Certified correlations of the spin-3/2 Heisenberg bond-alternating chain

Each cell n ∈ ℤ has spins aₙ and bₙ of length 3/2 (ħ = 1), and

H = Σₙ [aₙ·bₙ + 1.5 bₙ·aₙ₊₁].

Bound the mean of O = bₙ·aₙ₊₁, averaged over n, in every ground state, and then other correlations.

Bounds are rounded outwards (lower ones down, upper ones up). Widths come from the printed bounds.

The spectrum of O runs from −3.75 to 2.25. A matrix-product state of bond dimension χ = 48 has energy at most U = −7.1484 per cell. A ground state of H is a trial state for H + tΣₙO, so if that operator's energy is at least L(t), then t⟨O⟩ ≥ L(t) − U.

For t = 2, that operator is the sum of the translates of

K = a₁·b₁ + 3.5 b₁·a₂.

The lowest sectors of K begin at −(63 + 4√39)/8 ≈ −10.997 for total spin ½, −14.312 for 3/2 and −9.368 for 5/2. So ⟨O⟩ ≥ (−14.312 + 7.1484)/2 ≥ −3.582.

For t = −1, take

K = a₁·b₁ + 0.5 b₁·a₂.

The lowest sectors of K begin at −(21 + 4√3)/8 ≈ −3.491 for total spin ½, −4.591 for 3/2 and −2.804 for 5/2. So ⟨O⟩ ≤ (−4.591 + 7.1484)/(−1) ≤ −2.557.

Averaged over translations, any state's density matrix on the consecutive sites a₁, b₁, a₂, b₂, a₃, b₃ (written a₁…b₃) has equal marginals on its first and last four spins. Minimizing the energy over all such matrices, at round values of t picked with hindsight from the optimization below, gives:

t | L(t) | ⟨O⟩
−2 | −4.298 | ≤ −1.425
−1 | −4.454 | ≤ −2.694
−0.5 | −5.798 | ≤ −2.700
0.5 | −8.908 | ≥ −3.520
1 | −10.565 | ≥ −3.417
2 | −14.000 | ≥ −3.426

With t optimized for each side, and shown rounded, the interval closes as follows. Each row rests on separate certificates, which are not printed. Widths are fractions of the operator's spectral range.

best cluster tried of each length, by L(0) | L(0) | best t (lower, upper) | ⟨O⟩ | width | time
a₁b₁a₂ | −7.554 | 2.9, −1.025 | −3.569 to −2.557 | 17% | 0.3 s
a₁…b₂ | −7.554 | 2.9, −1.002 | −3.569 to −2.557 | 17% | 0.08 s
a₁…a₃ | −7.310 | 1.298, −0.717 | −3.409 to −2.738 | 11% | 0.3 s
a₁…b₃ | −7.310 | 1.298, −0.717 | −3.409 to −2.738 | 11% | 2 s

Without any U, a₁…b₃ allows −3.75 to 2.25; with U = −5.62499 (χ = 1), −3.75 to −1.350; with U = −6.825 (χ = 2), −3.574 to −2.371; with U = −7.063 (χ = 4), −3.466 to −2.628.

The same method bounds other means. The last two columns, from the density matrix that gives L(0) and from the trial state, are uncertified.

operator | spectral range | proved on a₁…b₃ | width | at L(0) | trial state
aₙ·bₙ | 6 | −3.041 to −2.035 | 17% | −2.623 | −2.512
bₙ·aₙ₊₁ | 6 | −3.409 to −2.738 | 11% | −3.124 | −3.091
(aₙ·bₙ)² | 13.5 | 6.451 to 9.980 | 26% | 8.252 | 7.805
(bₙ·aₙ₊₁)² | 13.5 | 8.589 to 11.924 | 25% | 10.350 | 10.148
aₙ·aₙ₊₁ | 6 | 1.561 to 2.210 | 11% | 1.986 | 1.798
aₙ·bₙ₊₁ | 6 | −2.500 to −1.110 | 23% | −1.974 | −1.422
bₙ·aₙ₊₂ | 6 | −2.500 to −1.266 | 21% | −1.974 | −1.594
aₙ·aₙ₊₂ | 6 | 0.933 to 2.210 | 21% | 1.986 | 1.227

These averages over n have consequences. The spins bₙ and aₙ₊₁ are entangled for at least some n, as −2.738 < −2.25, the limit for separable states.